Boundary terms in a cluster bound for the extended Hubbard model on the tetramerized chain at n = 1

Spin-½ electrons move on an infinite one-dimensional lattice with sites A, B, C and D in each cell. Each cell's bonds, with the far end's cell offset in brackets, are of three types:
  α (in tetramers): A–B, C–D, with t = 1, V = 1
  β (in tetramers): B–C, with t = 1, V = 1
  γ (between tetramers): D–A(1), with t = 0.3, V = 0.3
Each site has two bonds.

  H = Σ_bonds [−t T_ij + V q_i q_j] + Σ_sites (U/2) q_i²,

with T_ij = Σ_σ (c†_iσ c_jσ + h.c.) and q_i = n_i − 1. Here U = 8. There is n = 1 electron per site, and e is the ground-state energy per site.

Take the cluster A0 B0 C0 D0 A1 B1, with sites numbered 1 to 6 in that order. Sites are named by position, so B1 is site B of cell 1. Which equalities between the means of equivalent operators raise its lower bound on e most, starting from equal weights?

Bounds are rounded outwards (lower ones down, upper ones up). Gaps and percentages come from the printed numbers.

Averaging a ground state over the lattice's symmetries keeps its energy and gives equivalent terms equal means. The equivalent sites are A ~ D and B ~ C. So if a cluster operator h has the same total coefficient, for each type of term, as one cell of H, then 4e = ⟨h⟩, which is at least the lowest level λ of h over all sectors of particle number and Sᶻ. Particle–hole symmetry makes a chemical potential unnecessary. A cluster's means refer to the lowest state of h, or to a mixture if there are several. The cluster has the bonds α 12 34 56, β 23, γ 45. Equal weights give
  h = −(2/3)(T_12 + T_34 + T_56) − T_23 − 0.3 T_45 + (8/3)(q_1² + q_2² + q_3² + q_4² + q_5² + q_6²) + (2/3)(q_1 q_2 + q_3 q_4 + q_5 q_6) + q_2 q_3 + 0.3 q_4 q_5,
and e ≥ −0.370301. The largest sector has 400 states. Some of the means that should agree are (uncertified)
  q_1² 0.047, q_4² 0.051, q_5² 0.069;
  q_2² 0.143, q_3² 0.143, q_6² 0.066;
  T_12 0.691, T_34 0.690, T_56 0.988;
  q_1 q_2 −0.043, q_3 q_4 −0.042, q_5 q_6 −0.065.

Upper bounds come from trial states. Uncorrelated sites, filled at random so as to minimize just the on-site terms, have energy 0. A Hartree–Fock state (local spins up to 0.48, hardly any net spin) gives e ≤ −0.216527. Matrix-product states of bond dimension 16 and 40 give e ≤ −0.316016 and −0.316021. A gap is the distance from a lower bound to −0.316021, relative to the energy 0.316021 gained over the uncorrelated sites.

If operators F and G are equivalent in the lattice, a multiple of F − G may be added to h, and the best one forces ⟨F⟩ = ⟨G⟩. We write S_i for the spin at i, Y_ij = Σ_σ (c†_iσ c_jσ + h.c.)(n_i,−σ − n_j,−σ)² and S_ij = ½ c†_i σ c_j + h.c. (σ being the Pauli matrices). For the five types of operator whose means disagree most, among simple ones on up to three orbitals, imposing just the most violated relation gives
  Y_56 − Y_34, with mean 0.341: e ≥ −0.364426;
  T_56 − T_34, with mean 0.298: e ≥ −0.365865;
  S_3·S_4 − S_5·S_6, with mean 0.294: e ≥ −0.350159;
  q_3² T_56 − q_6² T_34, with mean 0.096: e ≥ −0.356245;
  q_3² − q_6², with mean 0.077: e ≥ −0.358944.
Each step below makes such trials and keeps the best, reoptimizing all coefficients. An arrow is a translation, and ~ another symmetry.
step | F | G | their sites | ⟨F⟩, ⟨G⟩ before | both after | lower bound | its rise as a share of the starting gap
1 | S_3·S_4 | S_5·S_6 | C0 D0 ~ A1 B1 | −0.400, −0.694 | −0.532 | −0.350159 | 37%
2 | q_2² | q_6² | B0 → B1 | 0.129, 0.061 | 0.096 | −0.342356 | 14%
3 | q_1 q_2 | q_5 q_6 | A0 B0 → A1 B1 | −0.043, −0.095 | −0.064 | −0.319156 | 43%
4 | Y_56 | Y_34 | A1 B1 ~ C0 D0 | 0.933, 0.860 | 0.904 | −0.318778 | 0.7%
5 | S_3·S_24 | S_2·S_13 | C0 B0 D0 ~ B0 A0 C0 | −0.070, −0.094 | −0.080 | −0.318543 | 0.4%
6 | S_4·S_35 | S_5·S_46 | D0 C0 A1 ~ A1 D0 B1 | −0.035, −0.057 | −0.042 | −0.318415 | 0.2%
7 | q_4² | q_1² | D0 ~ A0 | 0.068, 0.063 | 0.065 | −0.316559 | 3.4%

At step 2 the largest mismatch, 0.103 between Y_56 and Y_34, would have gained 0.000600, against 0.007803 for the one kept. Steps 1, 4, 5 and 6 bring in operators that h did not contain. Rounded to three decimals, the final certificate adds to h
  0.142(S_3·S_4 − S_5·S_6) + 2.537(q_2² − q_6²) − 0.17(q_1 q_2 − q_5 q_6) + 0.402(Y_56 − Y_34) + 0.241(S_3·S_24 − S_2·S_13) − 0.001(S_4·S_35 − S_5·S_46) + 2.687(q_4² − q_1²).
With 0, 1, 2, … electrons the lowest levels are about 19.30, 12.11, 5.65, 1.97, −1.08, −1.266, −1.266, −1.266, −1.08, 1.97, 5.65, 12.11, 19.30. The proved minimum gives e ≥ −1.266250/4 ≥ −0.316563. A separate certificate, not shown, has less rounded coefficients, and its own minimum over all particle numbers gives −0.316559.

Optimizing the weights of H's terms imposes 8 relations and gives −0.316716. Whole families, with P_ij = c†_i↑ c†_i↓ c_j↓ c_j↑ + h.c., X_ij = Σ_σ (c†_iσ c_jσ + h.c.)(n_i,−σ − ½) and R_kij = c†_k↑ c†_k↓ (c_i↓ c_j↑ + c_j↓ c_i↑) + h.c., add to that:
family | more relations | lower bound | share of that gap closed
+ Y_ij | 2 | −0.316397 | 46%
+ S_i·S_j | 4 | −0.316421 | 42%
+ S_k·S_ij | 4 | −0.316477 | 34%
+ q_k² T_ij | 8 | −0.316546 | 24%
+ X_ij | 4 | −0.316549 | 24%
+ q_k² S_i·S_j | 12 | −0.316549 | 24%
+ R_kij | 4 | −0.316590 | 18%
+ q_k T_ij | 4 | −0.316594 | 18%
+ P_ij | 4 | −0.316674 | 6.0%
+ q_i² q_j² | 4 | −0.316689 | 3.9%
+ q_i q_j | 2 | −0.316698 | 2.6%
+ the families on up to two orbitals together | 20 | −0.316360 | 51%
+ the families on up to three orbitals together | 52 | −0.316349 | 53%
The first eight families' largest mismatches at the optimized weights are Y_56 0.922 against Y_34 0.905; S_1·S_2 −0.622 against S_5·S_6 −0.674; S_5·S_46 −0.016 against S_4·S_35 −0.039; q_3² T_45 0.016 against q_6² T_45 0.009; X_64 0.001 against X_35 −0.010; q_6² S_3·S_4 −0.057 against q_3² S_5·S_6 −0.061; R_546 0.023 against R_435 0.021; q_4 T_35 −0.021 against q_5 T_46 −0.023.
The last row took 1 s from a warm start, and the seven chosen relations reach 99.6% of its gain over their starting point.

Result: −0.316349 ≤ e ≤ −0.316021, a gap of 0.10%. The lower bound comes from adding the families on up to three orbitals together, by a separate certificate that is not shown. The best mean-field energy found, −0.216527, is too high by 0.099494 to 0.099822.